Which orbitals give the best lower bound from a few operators: 4 electrons in 4 orbitals of germylene

Germylene (GeH₂, SMILES [GeH2]). Bond lengths in Å: Ge–H2 1.61. We keep 4 electrons in 4 delocalized RHF/def2-SVP orbitals, named by their main parts, and freeze the other 30. Filled in the mean field: 1 = σ(Ge–H2) + sp(Ge), 2 = σ(Ge–H2) − sp(Ge). Empty: 3 = p(Ge), 4 = σ*(Ge–H2).

Let a_p and b_p remove an up and a down electron from orbital p, and E_pq = a_p†a_q + b_p†b_q. Then H = Σ h_pq E_pq + ½ Σ (pq|rs) (E_pq E_rs − δ_qr E_ps) is defined by these rounded integrals, with h_pq = h_qp and (pq|rs) = (qp|rs) = (rs|pq). Any others are set to zero. That can drop small repulsion integrals, apart from their mean field, which we add to h. With that and the rounding, this H is only a model of the active space. Energies are in millihartree.
h11 = −1655, h22 = −1353, h33 = −1192, h44 = −1049, h12 = −46, h14 = −50, h24 = 80
(11|11) = 452, (11|22) = 358, (11|33) = 331, (11|44) = 419, (22|22) = 366, (22|33) = 318, (22|44) = 353, (33|33) = 362, (33|44) = 308, (44|44) = 431
(12|12) = 95, (13|13) = 47, (14|14) = 77, (23|23) = 35, (24|24) = 78, (34|34) = 19
(11|12) = 56, (11|14) = 7, (11|24) = −60, (22|12) = −10, (22|14) = −12, (22|24) = −2, (33|12) = −30, (33|14) = 40, (33|24) = 13, (44|12) = 66, (44|14) = −31, (44|24) = −67
(12|14) = −41, (12|24) = −68, (13|23) = −28, (13|34) = 21, (14|24) = 38, (23|34) = −3

E₀ is the lowest energy of this finite-basis H for 4 electrons with total spin 0. ⟨H⟩ is linear in the moments γ_pq = ⟨E_pq⟩ and Γ(pq|rs) = ⟨E_pq E_rs⟩ − δ_qr γ_ps, the spin-free one- and two-electron reduced density matrices (RDMs). As H is real, we can take the state to be real, with γ_pq = γ_qp and Γ(pq|rs) = Γ(rs|pq) = Γ(qp|sr). Minimizing ⟨H⟩ over all values of the moments that meet a chosen set of necessary conditions is a semidefinite program, and gives a lower bound (the variational 2-RDM method, or bootstrap).

Our operators are the excitations E_pq, the triplet excitations M_pq = √6 b_p†a_q, the singlet pairs S_pq = b_q a_p + b_p a_q, the triplet pairs T_pq = √6 a_q a_p, the hole pairs S† and T†, and c_p = √2 a_p and c†. The square roots only clear fractions. Averaging a state over all directions of its spin leaves γ and Γ unchanged, so we always do so, for trial states too. Then γ and Γ determine the averages of our operators' products. Normal ordering gives
⟨E_pq†E_rs⟩ = δ_pr γ_qs + Γ(qp|rs)
⟨M_pq†M_rs⟩ = 3δ_pr γ_qs − Γ(qp|rs) − 2Γ(qs|rp)
⟨S_pq†S_rs⟩ = Γ(pr|qs) + Γ(ps|qr)
For holes, add 2δ_pq w_rs + 2δ_rs w_pq − δ_ps w_rq − δ_rq w_ps to each Γ(pq|rs), where w = δ − γ.

The N-representability conditions that we impose are:
- Sum rules, two for the number of electrons and one for the total spin: Σ γ_pp = 4, Σ_r Γ(pq|rr) = 3γ_pq and Σ_r Γ(pr|rq) = 0.
- Box bounds: 0 ≤ γ_pp ≤ 2, 0 ≤ Γ(pp|qq) ≤ 4, and any other γ is within ±1 and Γ within ±2.
- ⟨A†A⟩ ≥ 0 for each single operator A above.
- The square O†O has ⟨O†O⟩ ≥ 0 for every real combination O of the operators in a chosen basis, so that their moment matrix ⟨A†B⟩ is positive semidefinite. It has a block for each type of operator, and the constant 1 counts as type E. Complete blocks give the P (S, T), Q (S†, T†) and G (E, M) conditions.

This H is small enough to diagonalize, so we do that first. To make a trial state, we take the main kets of the exact lowest state, and optimize and round their amplitudes. This trial state, which we don't normalize, gives an upper bound. In its kets, pq creates the singlet pair a_p†b_q† + a_q†b_p†, and pp creates a_p†b_p†.
ψ = 50|11 22⟩ − 5|11 33⟩ − 4|11 44⟩ − 3|12 33⟩ − 3|22 33⟩ − 3|22 44⟩ + 2|12 44⟩ + |33 44⟩
Its energy is U ≈ −3979.702, and its correlation energy, counted from its first ket, is 24. The orbitals hold 1.98, 1.96, 0.04 and 0.03 electrons, each rounded separately. By the gap we mean U minus the lower bound, and by a gain or loss a rise or fall of the lower bound. We also solve with complete blocks beforehand, and use that bound and E₀ to judge our progress and decide when to stop.

We start with these operators in the basis:
Complete blocks: S, T
The bound is then −4414.

A complete block is the same condition in any orbitals, but a few operators are not, and nor are the box bounds. We add up to 11 operators in these orbitals, and then start again in atom-centred orbitals and localized orbitals that span the same space. To set that budget, we made a first run in each set of orbitals, not shown here. Each could go past 8 operators while its gap was still large, but had to stop once it had 20 or more. They added 12, 12 and 11 respectively. We took the smallest number, but at least 8. At each step we look for single operators or small groups that would rule out the current minimizer, and shortlist them, mainly by cheap estimates that use ψ. We try each candidate by solving again, and keep the one that raises the bound most per operator. Those that we show or work through are picked afterwards: the winner, and a sample that favours large gains and violations. Choices are made before rounding, and ties or very near ties are broken arbitrarily. Gains, losses and computed bounds follow from the rounded gaps, so a very small gain or loss shows as zero. Moments, matrix entries, weights and other diagnostics are each rounded from unrounded values, so they can disagree in the last digits, or show as zero when small. Numbers are computed in floating point unless they are called proved. Proved bounds are rounded outwards, and the windows between them come from the printed numbers, as do percentages. By the minimizer we mean the optimal moments, taken near their analytic centre if they aren't unique.

In tables, O combines the new operators, and perhaps some already in the basis, so that its square has a negative average at the minimizer.

Steps 1 to 6, showing only what we keep:
step | gap | add | O | ⟨O†O⟩ | in ψ | gain
1 | 434 | S11†, S22† | S11† + S22† | −7.6 | 0.18 | 220
2 | 214.1 | S12† | S11† + S12† | −3.6 | 0.04 | 114.3
3 | 99.8 | S14† | S14† − 0.8 S22† | −0.61 | 0.055 | 29.8
4 | 70.0 | S33† | S11† + 0.7 S22† + 0.4 S33† | −0.77 | 0.34 | 34.5
5 | 35.5 | S24† | S11† − S24† | −0.57 | 0.056 | 13.9
6 | 21.61 | S44† | S11† + 0.6 S22† + 0.2 S33† + 0.2 S44† | −0.12 | 0.059 | 8.86

The dual solution is a certificate: it writes ⟨H⟩ as the bound plus nonnegative terms, such as weighted squares. A term's slack is its value in ψ, so the slacks add up to the gap and show where the bound, or ψ, falls short. In a tight certificate, an operator's square can therefore have a large weight only if the operator nearly annihilates ψ. A certificate's split into squares isn't unique, so squares that we quote in different places can come from different splits. If a square averages to −v at the minimizer, forcing it up to zero should raise the bound by about kv²/2, where k is its stiffness. A new operator often gains more than that, since it allows other squares too. One extra solve gives the stiffness of every square: 1/k = gᵀ(∇²Φ)⁻¹g, where g is the gradient of that average with respect to the independent moments, and Φ = −μ Σ log det is the interior-point solver's barrier, summed over the blocks and scalar inequalities, at the central path's point with μ = gap/200.

Step 7. The gap is 12.75. We try 22 candidates, and show 8.
The off-diagonal moments that lower the minimizer's energy most, relative to ψ, are Γ(12|24) = 0.09 (0.00 in ψ; coefficient −136 in ⟨H⟩, counting every term with this moment), γ24 = −0.07 (0.00 in ψ; coefficient 160 in ⟨H⟩), Γ(11|12) = −0.06 (0.01 in ψ; coefficient 112 in ⟨H⟩) and Γ(13|32) = 0.11 (−0.02 in ψ; coefficient −56 in ⟨H⟩).
add | lowest eigenvector of the enlarged matrix | eigenvalue −v | eigenvector's square in ψ | k | kv²/2 | gain
E13, E23, E43 | 0.8 E13 + 0.5 E43 − 0.3 E23 | −0.079 | 0.033 | 1800 | 5.6 | 4.31
E13, E31, E43 | 0.8 E13 + 0.6 E43 + 0.1 E31 | −0.068 | 0.025 | 2200 | 5.1 | 4.45
E13, E43 | 0.8 E13 + 0.6 E43 | −0.046 | 0.025 | 3400 | 3.6 | 2.91
M11, M21 | 0.9 M11 − 0.5 M21 | −0.060 | 0.062 | 390 | 0.70 | 1.19
M12, M21, M33 | 0.7 M12 + 0.6 M33 + 0.4 M21 | −0.28 | <0.001 | 130 | 5.1 | 6.47
M12, M24 | 0.9 M12 + 0.3 M24 | −0.020 | 0.043 | 1400 | 0.28 | 0.48
M12, M33 | 0.8 M12 + 0.6 M33 | −0.16 | 0.026 | 270 | 3.5 | 4.90
S13†, S23† | 0.8 S13† − 0.6 S23† | −0.10 | 0.002 | 610 | 3.1 | 5.55
We keep S13† and S23†. Since S23† puts an electron into the nearly full σ(Ge–H2) − sp(Ge), it nearly annihilates ψ, and its square averages to only 0.015 there. The new certificate has S23† in the square of S13† − 0.65 S23†, with weight 80.

Step 8. The gap is 7.20. We try 22 candidates, and show 8.
Slack in each block or other part of the certificate, leaving out any that rounds to zero: single operators 0.5, S 2.4, S† 2.3, T 2.0.
Terms with most slack, taking at most one from each block: the square of S44 − 0.58 S14 + 0.3 S24 − 0.13 S33 + … with weight 65 has 1.4; the square of T14 + 0.03 T12 + … with weight 22 has 1.1.
add | eigenvector | −v | in ψ | k | kv²/2 | gain
E13, E34 | E34 + 0.2 E13 | −0.0032 | 0.025 | 2500 | 0.01 | 0.02
E13, E43 | 0.7 E43 + 0.7 E13 | −0.032 | 0.028 | 3100 | 1.6 | 1.07
M11, M12 | 0.9 M12 − 0.5 M11 | −0.017 | 0.033 | 1200 | 0.17 | 0.25
M12, M21 | 0.8 M12 + 0.5 M21 | −0.069 | 0.0004 | 570 | 1.4 | 1.13
M12, M24 | M12 + 0.3 M24 | −0.010 | 0.042 | 1800 | 0.09 | 0.17
M33, M44 | M44 − 0.3 M33 | −0.0038 | 0 | 2800 | 0.02 | 0.08
M34, M43 | 0.9 M34 + 0.5 M43 | −0.0094 | 0.054 | 320 | 0.01 | 0.02
S34† | 0.8 S13† − 0.5 S23† + 0.05 S34† | −0.0044 | 0.0063 | 25000 | 0.24 | 0.30
We keep M12 and M21. Since M21 puts an electron into the nearly full σ(Ge–H2) − sp(Ge), it nearly annihilates ψ, and its square averages to only 0.10 there. The new certificate has M21 in the square of M12 + 0.53 M21, with weight 19.

With 11 operators added, the bound is −3985.77 and the gap is 6.07.

The sum-of-squares certificate for the conditions that we chose, rounded to rational numbers and verified in exact arithmetic, proves E₀ ≥ −3985.78. These are some of its main squares:
weight | operator | slack
172 | S12† − 0.39 S24† − 0.28 S14† − 0.15 S22† + … | 0.3
133 | S44 − 0.31 S14 − 0.24 S24 + 0.12 S22 + … | 0.9
75 | S11† + 0.39 S22† − 0.15 S24† + 0.14 S33† + … | 0.7
To see why S44 and S22 go together, note that S44|11 44⟩ = S22|11 22⟩. These kets have amplitudes −4 and 50 in ψ, so they cancel in S44 + 0.08 S22. Its square averages to 0.027 in ψ, against 0.053 for S44 alone.
Note that S11†|22 33⟩ = S33†|11 22⟩. These kets have amplitudes −3 and 50 in ψ, so they cancel in S11† + 0.06 S33†. Its square averages to 0.015 in ψ, against 0.029 for S11† alone.

With the trial state, we have proved −3985.78 ≤ E₀ ≤ −3979.70, a window of 6.08, or 25% of ψ's correlation energy. Our earlier diagonalization gave E₀ ≈ −3979.88, so the lower bound is off by 5.90 and the upper by 0.18.

Now take atom-centred orbitals. In terms of the first set of orbitals χ, they are:
1 = sp(Ge→H2) ≈ 0.53χ1 + 0.40χ2 + 0.75χ4
2 = s(H2) ≈ 0.60χ1 + 0.45χ2 − 0.66χ4
3 = sp(Ge) ≈ 0.60χ1 − 0.80χ2
4 = p(Ge) ≈ χ3
The integrals are rounded afresh, so E₀ may change a little:
h11 = −1278, h22 = −1361, h33 = −1419, h44 = −1193, h12 = −267, h13 = −158, h23 = −38
(11|11) = 424, (11|22) = 358, (11|33) = 350, (11|44) = 343, (22|22) = 754, (22|33) = 240, (22|44) = 262, (33|33) = 435, (33|44) = 352, (44|44) = 362
(12|12) = 13, (13|13) = 48, (14|14) = 32, (23|23) = 6, (24|24) = 2, (34|34) = 66
(11|12) = 17, (11|13) = 45, (22|12) = 21, (22|13) = 50, (22|23) = −33, (33|12) = −12, (33|13) = −7, (33|23) = 12, (44|13) = 20, (44|23) = 2
(12|13) = 12, (12|23) = −2, (13|23) = −11, (14|34) = 21

As before, we first diagonalize H, solve with complete blocks, and make a trial state:
ψ = 100|12 33⟩ + 93|22 33⟩ + 69|11 33⟩ − 14|12 44⟩ − 12|22 44⟩ − 10|11 44⟩ − 6|11 22⟩ − 5|11 23⟩ − 3|33 44⟩
Its energy is U ≈ −3980.932, and its correlation energy, counted from the determinant of its most occupied natural orbitals, is 24. The orbitals hold 0.89, 1.12, 1.96 and 0.04 electrons, each rounded separately.

With the same starting basis, the bound is −4157.1.

Steps 1 to 4, showing only what we keep:
step | gap | add | O | ⟨O†O⟩ | in ψ | gain
1 | 176.2 | S12†, S22†, S23† | S22† + 0.8 S12† + 0.5 S23† | −3.1 | 0.01 | 98.9
2 | 77.3 | S33† | S33† + 0.7 S12† | −2.0 | 0.77 | 14.9
3 | 62.4 | S13† | S33† − 0.8 S13† | −0.91 | 0.091 | 16.3
4 | 46.1 | S44† | S33† + 0.4 S44† | −0.59 | 0.27 | 17.8

Step 5. The gap is 28.28. We try 19 candidates, and show 8.
Slack by part: single operators 0.2, S 15.1, S† 8.5, T 4.5.
Terms with most slack: the square of S11 − 0.33 S12 − 0.33 S22 + 0.23 S33 + … with weight 49 has 8; the square of S33† + 0.88 S23† + 0.38 S44† + 0.12 S12† + … with weight 32 has 8; the square of T34 − 0.62 T24 − 0.47 T14 with weight 48 has 3.2.
(a) The minimizer has γ33 = 1.81 (1.96 in ψ) and Γ(13|33) = 0.22 (0.03 in ψ; coefficient −14 in ⟨H⟩). For A = M33 and B = M13,
⟨A†A⟩ = 3γ33 − 3Γ(33|33) = 0.130
⟨A†B⟩ = −3Γ(13|33) = −0.674, ⟨B†B⟩ = 3γ33 − 2Γ(11|33) − Γ(13|31) = 3.10
So O = A + 0.2B has ⟨O†O⟩ = −0.016, against 0.10 in ψ.
Adding M13 and M33 would give the enlarged matrix the lowest eigenvalue −0.016, whose eigenvector's square has stiffness 110, which suggests a gain of 0.01. They gain 0.02.
(b) The minimizer has Γ(14|43) = −0.20 (0.00 in ψ; coefficient 42 in ⟨H⟩), Γ(14|34) = −0.24 (0.00 in ψ; coefficient 42 in ⟨H⟩), Γ(14|41) = −0.17 (−0.02 in ψ; coefficient 32 in ⟨H⟩), γ33 = 1.81, γ44 = 0.25, Γ(34|34) = −0.45 and Γ(34|43) = −0.09. For O = E14 + E34 + 0.4 E43,
⟨O†O⟩ = [γ44 + Γ(14|41)] + [γ44 + Γ(34|43)] + 0.16[γ33 + Γ(34|43)] + 2Γ(14|43) + 0.8Γ(14|34) + 0.8Γ(34|34) = 0.08 + 0.16 + 0.28 − 0.40 − 0.19 − 0.36 = −0.43, against 0.15 in ψ.
Adding E14, E34 and E43 would give eigenvalue −0.20 and stiffness 510, so we expect 10. They gain 9.95.
(c) The minimizer has Γ(13|13) = −0.33 (−0.03 in ψ; coefficient 48 in ⟨H⟩) and Γ(33|33) = 1.77 (1.96 in ψ). For A = S11†, B = S33† and C = S12†,
⟨A†A⟩ = 4 − 4γ11 + 2Γ(11|11) = 1.00
⟨A†B⟩ = 2Γ(13|13) = −0.66, ⟨B†B⟩ = 4 − 4γ33 + 2Γ(33|33) = 0.30
⟨A†C⟩ = −2γ12 + 2Γ(11|12) = −1.10, ⟨B†C⟩ = 2Γ(13|23) = −0.05, ⟨C†C⟩ = 2 − γ11 − γ22 + Γ(11|22) + Γ(12|21) = 1.25
So O = A + B + 0.7C has ⟨O†O⟩ = −1.0, against 0.12 in ψ.
Adding S11† would give eigenvalue −0.51 and stiffness 52, so we expect 6.8. It gains 15.58.
Gains from other candidates: E14 and E34 → 2.43; M13, M23 and M31 → 2.31; M13, M23 and M33 → 13.27; M31 and M44 → 0.59; M32 and M44 → 0.86.
We keep S11†, which puts a singlet pair into sp(Ge→H2). The operator S11† + 1.1 S12† puts an electron into the bonding combination of sp(Ge→H2) and s(H2), φ1 + 1.1φ2 (where φ_p is orbital p), which already holds 1.98 electrons. So its square averages to only 0.037 in ψ, against 1.0 for S11† alone. The new certificate has S11† in the square of S13† + 0.58 S11† + 0.46 S12† + 0.15 S33† + …, with weight 92, and its cross terms with S11† supply −97 of the coefficient −534 of γ12 in ⟨H⟩.

Step 6. The gap is 12.70. We try 22 candidates, and show 8.
Terms with most slack: the square of S13† + 0.61 S33† + 0.52 S11† − 0.33 S22† + … with weight 79 has 4.3; the square of S12 − 0.87 S22 + 0.74 S23 − 0.72 S13 + … with weight 58 has 2.1.
(a) The minimizer has Γ(14|43) = −0.09 (0.00 in ψ; coefficient 42 in ⟨H⟩), Γ(14|41) = −0.11 (−0.02 in ψ; coefficient 32 in ⟨H⟩), γ33 = 1.91, γ44 = 0.12, Γ(14|34) = −0.10, Γ(34|34) = −0.39 and Γ(34|43) = −0.03. For O = E14 + E34 + 0.2 E43,
⟨O†O⟩ = [γ44 + Γ(14|41)] + [γ44 + Γ(34|43)] + 0.04[γ33 + Γ(34|43)] + 2Γ(14|43) + 0.4Γ(14|34) + 0.4Γ(34|34) = 0.010 + 0.090 + 0.075 − 0.180 − 0.040 − 0.156 = −0.201, against 0.026 in ψ.
Adding E14, E34 and E43 would give eigenvalue −0.10 and stiffness 910, so we expect 4.6. They gain 5.82.
(b) The minimizer has γ33 = 1.91 (1.96 in ψ) and Γ(13|33) = 0.08 (0.03 in ψ; coefficient −14 in ⟨H⟩). For A = M33, B = M13 and C = M23,
⟨A†A⟩ = 3γ33 − 3Γ(33|33) = 0.02
⟨A†B⟩ = −3Γ(13|33) = −0.23, ⟨B†B⟩ = 3γ33 − 2Γ(11|33) − Γ(13|31) = 3.30
⟨A†C⟩ = −3Γ(23|33) = −0.04, ⟨B†C⟩ = −2Γ(12|33) − Γ(13|32) = −2.79, ⟨C†C⟩ = 3γ33 − 2Γ(22|33) − Γ(23|32) = 2.50
So O = A + 0.6B + 0.6C has ⟨O†O⟩ = −0.22, against 0.037 in ψ.
Adding M13, M23 and M33 would give eigenvalue −0.13 and stiffness 270, so we expect 2.3. They gain 5.85.
Gains from other candidates: E14, E34 and E41 → 2.14; M13, M23 and M44 → 1.99; M13 and M44 → 0.00; M31 and M44 → 1.83; M32 and M33 → 0.04; S14†, S24† and S34† → 2.84.
We keep M13, M23 and M33. The operator M13 + 1.1 M23 puts an electron into the bonding combination of sp(Ge→H2) and s(H2), φ1 + 1.1φ2, which already holds 1.98 electrons. So its square averages to only 0.16 in ψ, against 3.3 for M13 alone. The new certificate has M13 in the square of M33 + 0.42 M23 + 0.4 M13, with weight 63, and its cross terms with M13 supply −21 of the coefficient −22 of Γ(13|32) in ⟨H⟩.

Step 7. The gap is 6.85. We try 7 candidates, and show 3.
Terms with most slack: the square of T12 + 0.59 T13 − 0.5 T23 with weight 21 has 1.6; the square of S12 − S22 + 0.7 S13 − 0.51 S23 + … with weight 31 has 1.3; the square of S33† + 0.94 S22† − 0.65 S13† + 0.37 S23† + … with weight 28 has 0.8.
(a) The minimizer has Γ(13|23) = 0.066 (0.038 in ψ; coefficient −22 in ⟨H⟩) and γ22 = 1.105 (1.116 in ψ). For A = M32, B = M13 and C = M23,
⟨A†A⟩ = 3γ22 − 2Γ(22|33) − Γ(23|32) = 0.0442
⟨A†B⟩ = −3Γ(13|23) = −0.1986, ⟨B†B⟩ = 3γ33 − 2Γ(11|33) − Γ(13|31) = 3.320
⟨A†C⟩ = −3Γ(23|23) = 0.1035, ⟨B†C⟩ = −2Γ(12|33) − Γ(13|32) = −2.854, ⟨C†C⟩ = 3γ33 − 2Γ(22|33) − Γ(23|32) = 2.568
So O = A + 0.5B + 0.5C has ⟨O†O⟩ = −0.0059, against 0.065 in ψ.
Adding M32 would give eigenvalue −0.019 and stiffness 620, so we expect 0.11. It gains 0.10.
(b) The minimizer has γ33 = 1.947 (1.959 in ψ) and Γ(13|33) = 0.039 (0.029 in ψ; coefficient −14 in ⟨H⟩). For A = M33, B = M23, C = M13 and D = M31,
⟨A†A⟩ = 3γ33 − 3Γ(33|33) = 0.025
⟨A†B⟩ = −3Γ(23|33) = 0.052, ⟨B†B⟩ = 3γ33 − 2Γ(22|33) − Γ(23|32) = 2.568
⟨A†C⟩ = −3Γ(13|33) = −0.117, ⟨B†C⟩ = −2Γ(12|33) − Γ(13|32) = −2.854, ⟨C†C⟩ = 3γ33 − 2Γ(11|33) − Γ(13|31) = 3.320
⟨A†D⟩ = 3γ13 − 3Γ(13|33) = −0.021, ⟨B†D⟩ = −3Γ(13|23) = −0.199, ⟨C†D⟩ = −3Γ(13|13) = 0.150, ⟨D†D⟩ = 3γ11 − 2Γ(11|33) − Γ(13|31) = 0.138
So O = A + 0.55B + 0.5C + 0.4D has ⟨O†O⟩ = −0.020, against 0.020 in ψ.
Adding M31 would give eigenvalue −0.012 and stiffness 2600, so we expect 0.19. It gains 0.40.
Gains from other candidates: M44 → 0.21.
We keep M31, which moves an electron from sp(Ge→H2) to sp(Ge) and flips its spin. The new certificate has M31 in the square of M33 + 0.42 M23 + 0.38 M13 + 0.14 M31, with weight 57, and its cross terms with M31 supply −20 of the coefficient −22 of Γ(13|23) in ⟨H⟩.

With 11 operators added, the bound is −3987.38 and the gap is 6.45.

The sum-of-squares certificate for the conditions that we chose, rounded to rational numbers and verified in exact arithmetic, proves E₀ ≥ −3987.39. These are some of its main squares:
weight | operator | slack
96 | S22† + 0.7 S12† − 0.15 S13† + 0.07 S11† + … | 0.5
95 | S22 − 0.84 S12 − 0.19 S23 + 0.15 S13 + … | 0.9
48 | S11 − 0.64 S12 − 0.19 S13 + 0.11 S44 + … | 0.4
The operator S22† + 0.9 S12† puts an electron into the bonding combination of s(H2) and sp(Ge→H2), φ2 + 0.9φ1, which already holds 1.98 electrons. So its square averages to only 0.054 in ψ, against 0.57 for S22† alone.

With the trial state, we have proved −3987.39 ≤ E₀ ≤ −3980.93, a window of 6.46, or 27% of ψ's correlation energy. Our earlier diagonalization gave E₀ ≈ −3981.06, so the lower bound is off by 6.33 and the upper by 0.13.

Now take localized orbitals. In terms of the first set of orbitals χ, they are:
1 = σ(Ge–H2) ≈ 0.80χ1 + 0.60χ2
2 = sp(Ge) ≈ 0.60χ1 − 0.80χ2
3 = p(Ge) ≈ χ3
4 = σ*(Ge–H2) ≈ χ4
The integrals are rounded afresh, so E₀ may change a little:
h11 = −1590, h22 = −1419, h33 = −1192, h44 = −1049, h12 = −133, h14 = 8, h24 = −94
(11|11) = 546, (11|22) = 276, (11|33) = 297, (11|44) = 458, (22|22) = 435, (22|33) = 352, (22|44) = 314, (33|33) = 362, (33|44) = 308, (44|44) = 431
(12|12) = 13, (13|13) = 16, (14|14) = 114, (23|23) = 66, (24|24) = 41, (34|34) = 19
(11|12) = 24, (11|14) = −94, (11|24) = 59, (22|12) = 5, (22|14) = 53, (22|24) = −13, (33|12) = 14, (33|14) = 40, (33|24) = 13, (44|12) = 13, (44|14) = −65, (44|24) = 35
(12|14) = 11, (12|24) = 20, (13|23) = 14, (13|34) = 15, (14|24) = −11, (23|34) = 15

As before, we first diagonalize H, solve with complete blocks, and make a trial state:
ψ = 200|11 22⟩ − 28|11 33⟩ − 22|22 44⟩ − 6|11 44⟩ − 5|12 44⟩ − 3|22 33⟩ + 3|33 44⟩
Its energy is U ≈ −3982.685, and its correlation energy, counted from its first ket, is 24. The orbitals hold 1.97, 1.96, 0.04 and 0.03 electrons.

With the same starting basis, the bound is −4120.3.

Step 1. The gap is 137.6. We try 22 candidates, and show 8.
Terms with most slack: the square of S24 + 0.56 S12 − 0.27 S22 + 0.19 S14 + … with weight 91 has 82.
(a) The minimizer has Γ(12|12) = −1.78 (0.01 in ψ; coefficient 13 in ⟨H⟩), γ11 = 1.88, γ22 = 1.91, Γ(11|22) = 3.67 and Γ(12|21) = −1.72. For O = M12 − M21,
⟨O†O⟩ = [3γ22 − 2Γ(11|22) − Γ(12|21)] + [3γ11 − 2Γ(11|22) − Γ(12|21)] + 6Γ(12|12) = 0.11 + 0.02 − 10.68 = −10.55, against 0.3 in ψ.
Adding M12 and M21 would give eigenvalue −5.3 and stiffness 2.3, so we expect 32. They gain 14.2.
(b) The minimizer has Γ(11|14) = 0.31 (0.00 in ψ; coefficient −188 in ⟨H⟩) and Γ(12|24) = −0.22 (0.00 in ψ; coefficient 40 in ⟨H⟩). For A = M14, B = M11 and C = M22,
⟨A†A⟩ = 3γ44 − 2Γ(11|44) − Γ(14|41) = 0.12
⟨A†B⟩ = 3γ14 − 3Γ(11|14) = −0.86, ⟨B†B⟩ = 3γ11 − 3Γ(11|11) = 0.35
⟨A†C⟩ = −2Γ(12|24) − Γ(14|22) = 0.63, ⟨B†C⟩ = −Γ(11|22) − 2Γ(12|21) = −0.22, ⟨C†C⟩ = 3γ22 − 3Γ(22|22) = 0.28
So O = A + 0.7B − 0.5C has ⟨O†O⟩ = −1.3, against 0.08 in ψ.
Adding M11, M14 and M22 would give eigenvalue −0.76 and stiffness 51, so we expect 15. They gain 24.6.
Gains from other candidates: E11, E12 and E22 → 24.9; M12 and M22 → 30.0; M21 and M24 → 13.8; S11† and S12† → 29.9; S11† and S22† → 14.3; S12† and S22† → 27.0.
We keep M12 and M22. The new certificate has M12 in the square of M12 + 0.45 M22, with weight 15.

Step 2. The gap is 107.6. We try 22 candidates, and show 9.
Slack by part: single operators 6, M 1, S 96, T 5.
(a) The minimizer has Γ(12|12) = −1.68 (0.01 in ψ; coefficient 13 in ⟨H⟩), γ11 = 1.85, γ22 = 1.85, Γ(11|22) = 3.55 and Γ(12|21) = −1.64. For O = M12 − M21,
⟨O†O⟩ = [3γ22 − 2Γ(11|22) − Γ(12|21)] + [3γ11 − 2Γ(11|22) − Γ(12|21)] + 6Γ(12|12) = 0.09 + 0.09 − 10.08 = −9.90, against 0.3 in ψ.
Adding M21 would give eigenvalue −5.0 and stiffness 0.53, so we expect 6.6. It gains 6.7.
(b) The minimizer has Γ(11|14) = 0.26 (0.00 in ψ; coefficient −188 in ⟨H⟩) and Γ(11|11) = 1.69 (1.97 in ψ). For A = S11† and B = S14†,
⟨A†A⟩ = 4 − 4γ11 + 2Γ(11|11) = 0
⟨A†B⟩ = −2γ14 + 2Γ(11|14) = 0.68, ⟨B†B⟩ = 2 − γ11 − γ44 + Γ(11|44) + Γ(14|41) = 0.12
So O = A − 0.9B has ⟨O†O⟩ = −1.1, against 0.05 in ψ.
Adding S11† and S14† would give eigenvalue −0.62 and stiffness 260, so we expect 50. They gain 49.6.
(c) The minimizer has Γ(14|22) = −0.50 (0.00 in ψ; coefficient 106 in ⟨H⟩), Γ(12|24) = −0.12 (0.00 in ψ; coefficient 40 in ⟨H⟩), Γ(11|44) = 0.14 (0.01 in ψ), γ44 = 0.15, Γ(14|41) = −0.02 and Γ(22|22) = 1.70. For O = M14 − 0.8 M22,
⟨O†O⟩ = [3γ44 − 2Γ(11|44) − Γ(14|41)] + 0.64[3γ22 − 3Γ(22|22)] + 1.6[2Γ(12|24) + Γ(14|22)] = 0.19 + 0.29 − 1.18 = −0.70, against 0.077 in ψ.
Adding M14 would give eigenvalue −0.74 and stiffness 82, so we expect 22. It gains 22.1.
Gains from other candidates: E12 and E21 → 5.1; M24 → 12.4; M41 → 2.8; S11† and S22† → 6.5; S11† and S24† → 5.5; S12† and S14† → 2.4.
We keep S11† and S14†. The new certificate has S11† in the square of S11† − 0.93 S14†, with weight 67.

Step 3. The gap is 58.0. We try 18 candidates, and show 6.
Off the diagonal, the energy is lowered most by Γ(14|22) = −0.28 (0.00 in ψ; coefficient 106 in ⟨H⟩), γ12 = 0.12 (0.01 in ψ; coefficient −266 in ⟨H⟩) and Γ(23|23) = −0.61 (−0.27 in ψ; coefficient 66 in ⟨H⟩).
add | eigenvector | −v | in ψ | k | kv²/2 | gain
E14, E21 | 0.7 E14 + 0.7 E21 | −0.14 | 0.033 | 50 | 0.5 | 0.5
E23, E32 | 0.9 E23 + 0.3 E32 | −0.10 | 0.064 | 1000 | 5.0 | 3.7
M14 | 0.7 M14 − 0.7 M12 − 0.3 M22 | −0.63 | 0.059 | 83 | 16 | 15.1
M21 | 0.7 M21 − 0.7 M12 − 0.06 M22 | −4.1 | 0.13 | 0.29 | 2.4 | 1.9
S12† | 0.7 S14† + 0.6 S12† − 0.3 S11† | −0.28 | 0.009 | 130 | 5.1 | 5.3
S33† | 0.9 S11† − 0.4 S14† − 0.2 S33† | −0.12 | 0.21 | 23 | 0.2 | 0.6
We keep M14, which moves an electron from σ*(Ge–H2) to σ(Ge–H2) and flips its spin.

Step 4. The gap is 42.9. We try 20 candidates, and show 9.
Terms with most slack: the square of S44 + 0.92 S33 + 0.79 S14 + 0.53 S22 + … with weight 27 has 18; the square of T13 − 0.97 T23 + 0.2 T34 with weight 33 has 3.8.
add | eigenvector | −v | in ψ | k | kv²/2 | gain
E12, E21 | 0.7 E21 − 0.7 E12 | −0.59 | 0.024 | 4.0 | 0.7 | 0.4
E23, E32 | 0.9 E23 + 0.3 E32 | −0.086 | 0.070 | 1100 | 4.1 | 3.5
E23, E32, E43 | 0.9 E23 + 0.3 E32 + 0.3 E43 | −0.11 | 0.071 | 770 | 4.7 | 4.3
M21 | 0.7 M21 + 0.7 M12 − 0.1 M22 + … | −2.6 | 0.07 | 0.44 | 1.5 | 8.9
M24 | 0.7 M24 − 0.5 M12 + 0.4 M22 + 0.1 M14 | −0.40 | 0.029 | 54 | 4.3 | 4.3
M41 | 0.8 M14 − 0.5 M12 − 0.2 M41 − 0.2 M22 | −0.21 | 0.11 | 97 | 2.1 | 4.7
M42 | 0.8 M12 − 0.5 M14 − 0.1 M42 − 0.06 M22 | −0.064 | 0.16 | 250 | 0.5 | 1.3
S22† | 0.7 S22† − 0.7 S11† + 0.2 S14† | −1.7 | 0.04 | 1.0 | 1.4 | 2.2
S44† | 0.8 S11† − 0.6 S14† + 0.2 S44† | −0.22 | 0.092 | 260 | 6.3 | 9.6
We keep S44†, which puts a singlet pair into σ*(Ge–H2). Note that S11†|22 44⟩ = S44†|11 22⟩. These kets have amplitudes −22 and 200 in ψ, so they cancel in S11† + 0.11 S44†. Its square averages to 0.00088 in ψ, against 0.049 for S11† alone. The new certificate has S44† in the square of S11† − 0.98 S14† + 0.13 S44†, with weight 57, and its cross terms with S44† supply 30 of the coefficient 114 of Γ(14|14) in ⟨H⟩.

Steps 5 to 7, showing only what we keep:
step | gap | add | O | ⟨O†O⟩ | in ψ | gain
5 | 33.3 | M21 | M12 − M21 | −4.9 | 0.25 | 6.4
6 | 26.89 | M24 | M24 − 0.8 M12 − 0.7 M21 | −0.56 | 0.079 | 9.32
7 | 17.57 | S12†, S22†, S33† | S22† + 0.4 S12† + 0.3 S33† | −0.29 | 0.10 | 13.12

With 11 operators added, the bound is −3987.14 and the gap is 4.45.

The sum-of-squares certificate for the conditions that we chose, rounded to rational numbers and verified in exact arithmetic, proves E₀ ≥ −3987.14. These are some of its main squares:
weight | operator | slack
140 | S44 − 0.38 S14 + 0.13 S11 − 0.05 S12 + … | 0.45
94 | S22† + 0.47 S12† + 0.17 S14† + 0.17 S33† + … | 0.30
75 | S11† − 0.91 S14† + 0.12 S44† − 0.1 S12† + … | 0.05

With the trial state, we have proved −3987.14 ≤ E₀ ≤ −3982.68, a window of 4.46, or 19% of ψ's correlation energy. Our earlier diagonalization gave E₀ ≈ −3982.87, so the lower bound is off by 4.27 and the upper by 0.19.

Each set of orbitals has its own trial state, and complete blocks would leave them gaps of 1.493, 1.423 and 1.487. So to compare them, we give how far each gap is above that:
operators added, at most | delocalized orbitals | atom-centred orbitals | localized orbitals
0 | 433 | 174.8 | 136.1
2 | 212.6 | 174.8 | 106.1
4 | 68.5 | 61.0 | 56.5
7 | 11.26 | 11.28 | 25.40
9 | 5.71 | 11.28 | 16.08
11 | 4.58 | 5.03 | 2.96